Moment hierarchy for the spin-1/2 Heisenberg model on the pendant-spin hexagonal close-packed lattice, J = (1, 1, 1)

Spins 1/2 sit on the infinite hexagonal close-packed lattice with one extra site hanging from every site. Its 3D cell has four sites (A1, A2, B1, B2), and A1(1,0,0) is A1 shifted by (1,0,0) cells. Each cell's 14 bonds form three symmetry classes:
class 1, J₁ = 1: A1–A1(1,0,0), A1–A1(0,1,0), A1–A1(1,1,0), A2–A2(1,0,0), A2–A2(0,1,0), A2–A2(1,1,0) (in a layer, making sheets)
class 2, J₂ = 1: A1–A2, A1–A2(−1,0,0), A1–A2(0,1,0), A1–A2(0,0,−1), A1–A2(−1,0,−1), A1–A2(0,1,−1) (between layers, making a connected net)
class 3, J₃ = 1: A1–B1, A2–B2 (to the pendant sites, making dimers)
H = Σ J Sᵢ·Sⱼ counts each bond once, with ħ = 1. Bound the ground-state energy per site, e.

Bounds and proved ranges are rounded outwards (lower ends down, upper ends up), and a tiny safety margin can shift even round values. Gaps and percentages come from the printed numbers.

Let c₁, c₂, c₃ be the means of ⟨S·S⟩ over each class. Then e = 1.5 c₁ + 1.5 c₂ + 0.5 c₃. Squares give a first bound. Their four-spin terms cancel by S×S = iS, and an unbonded pair is given its extreme S·S.
Let S be A1's spin, and L₁ the sum over A1(1,0,0), A1(−1,0,0), A1(0,1,0), A1(0,−1,0), A1(1,1,0), A1(−1,−1,0), L₂ the sum over A2, A2(−1,0,0), A2(0,1,0), A2(0,0,−1), A2(−1,0,−1), A2(0,1,−1) and L₃ the spin of B1. For U = −3.2 S − 0.2 L₁ − 0.2 L₂ − 0.5 L₃ + iS×(0.5 L₁ + 0.5 L₂ + L₃) and V = 1.6 + S·(0.5 L₁ + 0.5 L₂ + L₃),
  0 ≤ U†·U + V² = 10.24 + 5.63 S·L₁ + 5.63 S·L₂ + 10.8 S·L₃ + 0.2275 L₁² + 0.455 L₁·L₂ + 0.95 L₁·L₃ + 0.2275 L₂² + 0.95 L₂·L₃ + L₃².
On average S·L₁ = 6c₁, S·L₂ = 6c₂, S·L₃ = c₃, L₁² ≤ 9 + 12c₁, L₁·L₂ ≤ 6 + 12c₂, L₁·L₃ ≤ 1.5, L₂² ≤ 9 + 12c₁, L₂·L₃ ≤ 1.5 and L₃² = 0.75, so 39.24 c₁ + 39.24 c₂ + 10.8 c₃ ≥ −20.665.
Multiplying by 0.03823 gives e ≥ −0.79003 + R, with the remainder R = −0.00015 c₁ − 0.00015 c₂ + 0.08712 c₃ (rounded away from zero). Since c₁ ≤ 1/4, c₂ ≤ 1/4 and c₃ ≥ −3/4, R ≥ −0.06542. So e ≥ −0.8555.

Any state bounds e from above. These repeat a unit along the given cell vectors, perhaps with commuting or disjoint gates on top, so that interval arithmetic can evaluate them on the infinite lattice.
optimized unit | repeated by | e ≤
eight unentangled spins | (1,2,0) (1,0,0) (0,0,1) | −0.375 + 10⁻⁶
eight spins with 28 commuting gates exp(−iθSᶻSᶻ), one a bond, in local axes | (1,2,0) (1,0,0) (0,0,1) | −0.5035
one 16-site cluster | (2,2,0) (1,0,1) (1,0,−1) | −0.4761
one 16-site cluster joined by two 4-site gates | (2,0,0) (0,2,0) (0,0,1) | −0.4955

The matrix ⟨P†Q⟩ over any list of operators is positive semidefinite in every state. A ground state averaged over symmetries keeps its energy, so entries can be equated under translations and 24 point operations, and many vanish or coincide by spin symmetries and time reversal. Optimizing over the remaining entries, or moments, is a semidefinite program, whose dual certificate is verified in interval arithmetic. Lists are centred on A1 and B1, with 1 included, and reach is the sum of an operator's sites' distances from the centre, in bonds. For example, with A1, A1(1,0,0), A2 as sites 0 to 2, the matrix's real part, summed over components, includes
P \ Q | S₀ | S₁ | S₂ | iS₀×S₁ | iS₀×S₂
S₀ | 3/4 | c₁ | c₂ | −c₁ | −c₂
S₁ | c₁ | 3/4 | c₂ | c₁ | 0
S₂ | c₂ | c₂ | 3/4 | 0 | c₂
iS₀×S₁ | −c₁ | c₁ | 0 | 3/8 − (1/2)c₁ | (1/2)c₂
iS₀×S₂ | −c₂ | 0 | c₂ | (1/2)c₂ | 3/8 − (1/2)c₂

rung | operators added (how many at each centre) | moments | e ≥ | relative gap to −0.5035 | uncertified c₁, c₂, c₃ | seconds
1 | Sᵢ to reach 1 (14+2) | 11 | −1.1251 | 123% | −0.25, −0.25, −0.75 | <0.1
2 | Sᵢ to reach 2 (70+14) | 64 | −1.1251 | 123% | −0.25, −0.25, −0.75 | <0.1
3 | Sᵢ·Sⱼ on bonds to reach 2 (37+1) | 108 | −0.8362 | 66% | −0.18, −0.18, −0.58 | <0.1
4 | Sᵢ×Sⱼ on bonds to reach 2 (37+1) | 177 | −0.6105 | 21% | −0.12, −0.13, −0.47 | 0.2
5 | rank-2 SᵢSⱼ on bonds to reach 2 (37+1) | 177 | −0.6105 | 21% | −0.12, −0.13, −0.47 | 0.2
6 | products of spins two steps apart to reach 2 (330+36) | 1211 | −0.5943 | 18% | −0.12, −0.11, −0.50 | 3
7 | Sᵢ to reach 3 (210+70); Sᵢ·Sⱼ on bonds to reach 4 (241+37); Sᵢ×Sⱼ on bonds to reach 3 (133+13); rank-2 SᵢSⱼ on bonds to reach 3 (133+13) | 3642 | −0.5690 | 13% | −0.11, −0.11, −0.50 | 49
Rank 2 is the symmetric traceless part of the tensor product, and pairs two steps apart get all three products. Three-spin products live on connected triples, as Sᵢ(Sⱼ·Sₖ) and Sᵢ·(Sⱼ×Sₖ). The levels of a triangular bipyramid require 3c₁ + 6c₂ ≥ −1.75, but rungs 1 and 2 have −2.25 and −2.25. Rung 3 has −1.62.

Starting from rung 6's −0.5943, each group of operators is either dropped or extended by one shell, and the extensions' gains were used to choose rung 7:
operators | e ≥ if dropped | next reach (how many) | moments | e ≥ if extended
Sᵢ | −0.5968 | 3 (210+70) | 1339 | −0.5756
Sᵢ·Sⱼ on bonds | −0.5943 | 3 (133+13) | 1747 | −0.5943
Sᵢ×Sⱼ on bonds | −0.5957 | 3 (133+13) | 2265 | −0.5791
rank-2 SᵢSⱼ on bonds | −0.5943 | 3 (133+13) | 2793 | −0.5943
products of spins two steps apart | −0.6105 | not run | – | –
three-spin products | absent | 2 (312+0) | 1211 | −0.5942
Dropping products of spins two steps apart costs most, 0.0162 or 18% of that rung's gap. Of the extensions that were run, that of Sᵢ gains most, 0.0187 or 21% of that rung's gap. Adding Sᵢ·Sⱼ on bonds gained 0.2889 at first, but none of that is lost by dropping them now.

Rung 7 raises the −0.8555 worked out above to −0.5690, with a separate certificate that isn't printed. So −0.5690 ≤ e ≤ −0.5035, which is 0.1285 to 0.1940 below the unentangled state's −0.375. Minimizing and maximizing a mean under rung 6 and e ≤ −0.5035 bounds it too.
symmetry-averaged mean | rung 7, uncertified | best trial state | proved range
c₁ | −0.105 | −0.095 | −0.199 to 0.041
c₂ | −0.108 | −0.095 | −0.235 to 0.003
c₃ | −0.496 | −0.437 | −0.712 to −0.178
S·S on A1–A2(1,1,0) (2 steps) | 0.085 | not run | −0.095 to 0.247
S·S on A1–B2 (2 steps) | 0.087 | not run | −0.055 to 0.178
S·S on A1–B2(1,1,0) (3 steps) | −0.095 | not run | ≥ −0.406
S·S on A1–B1(0,0,1) (3 steps) | −0.179 | not run | not run

At other values of J₃, rung 6 and a state with commuting gates, its repeating unit and angles chosen afresh for each row, give these bounds, beside the rung's uncertified means:
J₃ | e ≥ | e ≤ | relative gap | c₁ | c₂ | c₃ | S·S on A1–A2(1,1,0)
0.25 | −0.4420 | −0.3694 | 20% | −0.14 | −0.13 | −0.29 | 0.11
0.5 | −0.4838 | −0.4073 | 19% | −0.13 | −0.13 | −0.38 | 0.11
0.75 | −0.5353 | −0.4521 | 18% | −0.13 | −0.12 | −0.44 | 0.10
1.25 | −0.6597 | −0.5613 | 18% | −0.11 | −0.10 | −0.55 | 0.09
1.5 | −0.7303 | −0.6255 | 17% | −0.10 | −0.10 | −0.58 | 0.08
2 | −0.8835 | −0.7715 | 15% | −0.08 | −0.08 | −0.64 | 0.06